Matching powers in a factorization for a decic potential in three dimensions

(a) A particle in three dimensions has H = −∇² + V with V = 9r¹⁰/4 + 3r⁸/2 − 17r⁶/4 − 12r⁴ + r²/4 (ħ²/2m = 1). E₀ is its lowest energy. Choose the factorization so as to cancel as much of V as possible. Does it give E₀ exactly?
(b) As in (a), with V = 9r¹⁰/4 + 3r⁸/2 − 35r⁶/4 − 27r⁴/2 + 7r².

Bounds are rounded outwards (lower ones down, upper ones up). Gaps and percentages come from the rounded numbers as printed.

(a) The ground state has no node, so work among radial states. Here ∇²ψ = ψ″ + 2ψ′/r, with weight r².

For real W(r), integrating ‖ψ′ + Wψ‖² by parts gives H = A†A + U, with A = d/dr + W and U = V + div W − W², where div W = W′ + 2W/r (it is enough to treat ψ that vanish near r = 0). As A†A ≥ 0, E₀ ≥ inf U, and a number lies under U if the difference can be written with no negative term. Take W = ar⁵ + br³ + kr, and cancel the coefficients in U of
  r¹⁰: 9/4 − a² = 0, take a = 3/2
  r⁸: 3/2 − 2ab = 3/2 − 3b = 0, so b = 1/2
  r⁶: −2ak − b² − 17/4 = −3k − 9/2 = 0, so k = −3/2

With W = 3r⁵/2 + r³/2 − 3r/2,
  div W = 21r⁴/2 + 5r²/2 − 9/2 and W² = 9r¹⁰/4 + 3r⁸/2 − 17r⁶/4 − 3r⁴/2 + 9r²/4
  U = r²/2 − 9/2
  U + 9/2 = r²/2 ≥ 0
so E₀ ≥ −9/2 = −4.5, though not with equality, as U isn't constant.

Upper bound. The mean energy of any trial state is at least E₀. The state ψ = e^(−ar²/2) has ⟨rⁿ⁺²⟩/⟨rⁿ⟩ = (n + 3)/(2a), and kinetic energy 3a/2. So ⟨H⟩ = 3a/2 + 93555/(128a⁵) + 2835/(32a⁴) − 1785/(32a³) − 45/a² + 3/(8a), which has a minimum near a = 2.94, and a = 3 gives E₀ ≤ 9/2 + 385/128 + 35/32 − 595/288 − 5 + 1/8 = 1913/1152 < 1.7.

So −4.5 ≤ E₀ ≤ 1.7, a gap of 48% of the zero-point energy (13.0). Numerically (uncertified) E₀ ≈ −4.00. On the same scale the lower bound misses it by 3.8%, and the upper by 44%.

(b) Take W = ar⁵ + br³ + kr, and cancel the coefficients in U of
  r¹⁰: 9/4 − a² = 0, take a = 3/2
  r⁸: 3/2 − 2ab = 3/2 − 3b = 0, so b = 1/2
  r⁶: −2ak − b² − 35/4 = −3k − 9 = 0, so k = −3

With W = 3r⁵/2 + r³/2 − 3r,
  div W = 21r⁴/2 + 5r²/2 − 9 and W² = 9r¹⁰/4 + 3r⁸/2 − 35r⁶/4 − 3r⁴ + 9r²
  U = r²/2 − 9
  U + 9 = r²/2 ≥ 0
so E₀ ≥ −9, though not with equality, as U isn't constant.

Upper bound. Take ψ = φ = r^(21/2) e^(−9r²/2), so that ψ′/φ = 21/(2r) − 9r. Averaging over the normalized φ², ⟨rⁿ⁺²⟩/⟨rⁿ⟩ = (n + 24)/18, so ⟨1/r²⟩ = 9/11, ⟨r²⟩ = 4/3, ⟨r⁴⟩ = 52/27, ⟨r⁶⟩ = 728/243, ⟨r⁸⟩ = 3640/729 and ⟨r¹⁰⟩ = 58240/6561. Then
  kinetic = ⟨81r² − 189 + 441/(4r²)⟩ = 108 − 189 + 3969/44 = 405/44
  potential = ⟨9r¹⁰/4 + 3r⁸/2 − 35r⁶/4 − 27r⁴/2 + 7r²⟩ = 14560/729 + 1820/243 − 6370/243 − 26 + 28/3 = −11240/729
and E₀ ≤ 405/44 − 11240/729 < −6.21.

So −9.00 ≤ E₀ ≤ −6.21, a gap of 16% of the zero-point energy (17.5). Numerically (uncertified) E₀ ≈ −8.352. On the same scale the lower bound misses it by 3.7%, and the upper by 12%.